Ground state of 4 logarithmic charges on the half-line x > −3 beside 2 fixed charges

4 classical unit charges move on the half-line x > −3, with the pair energy −ln|x − x′|. Each also has the energy U(x) = (1/2)x − 5 ln|x + 3| − ln|x|, from a uniform field, a charge 5 fixed at −3 and a charge 1 fixed at 0. Find the lowest energy E₀, and how many charges lie on each side of 0.

Bounds, including the cost of any other n, are rounded outwards (lower ones down, upper ones up). Gaps come from the printed bounds.

With the order fixed, and the number n of charges left of 0, every term is convex, so the energy lies above its tangent plane and a stationary point is that sector's minimum. Following Stieltjes, let y = Π(x − x_i). The force on x_i from the other mobile charges is y″/(2y′), and must equal U′ = 1/2 − 5/(x + 3) − 1/x. So (x² + 3x)y″ + (−x² + 9x + 6)y′ vanishes at all 4 zeros of y, and is a multiple of y. The leading power fixes the factor as −4x + λ, with λ still free.

Moving −4xy to the left leaves a tridiagonal eigenvalue problem for λ:
1 ↦ 4x
x ↦ 3x² + 9x + 6
x² ↦ 2x³ + 20x² + 18x
x³ ↦ x⁴ + 33x³ + 36x²
x⁴ ↦ 48x⁴ + 60x³
The leading minors of λ minus this matrix, by the three-term recursion, are
λ
λ² − 9λ − 24
λ³ − 29λ² + 102λ + 480
λ⁴ − 62λ³ + 987λ² − 2238λ − 14112
λ⁵ − 110λ⁴ + 3903λ³ − 47874λ² + 87192λ + 648576

The last has 5 real roots. Each gives a y with a different n, as isolating its zeros in interval arithmetic shows, so every sector is covered. Σx and E use the unrounded zeros.
λ | Σx | zeros | n | E, at least
−2.657 | 50.657 | 4.565, 9.012, 14.645, 22.435 | 0 | −50.327642
7.031 | 40.969 | −0.699, 7.351, 13.211, 21.107 | 1 | −46.7320
19.503 | 28.497 | −1.181, −0.393, 10.924, 19.146 | 2 | −39.5392
34.445 | 13.555 | −1.523, −0.799, −0.257, 16.134 | 3 | −28.3358
51.679 | −3.679 | −1.777, −1.136, −0.583, −0.183 | 4 | −12.6573
Each sector attains its E, so −50.327642 ≤ E₀ ≤ −50.327641, with n = 0. Any other n costs at least 3.5 more. For n = 0, y ≈ x⁴ − 50.66x³ + 873.1x² − 5986x + 13517.

Cluster bounds, for comparison. Averaging over all subsets of m charges, E is 12/(m(m − 1)) times the mean energy of a subset in the weaker field tU, with t = (m − 1)/3. The same equation gives a subset's minimum. The last column is the gap per pair, relative to the unit coupling.
m | t | best positions | minimum | factor | lower bound | gap
2 | 1/3 | 5.975, 19.34 | −8.79143 | 6 | −52.749 | 40%
3 | 2/3 | 5.044, 11.636, 21.306 | −25.56636 | 2 | −51.133 | 13%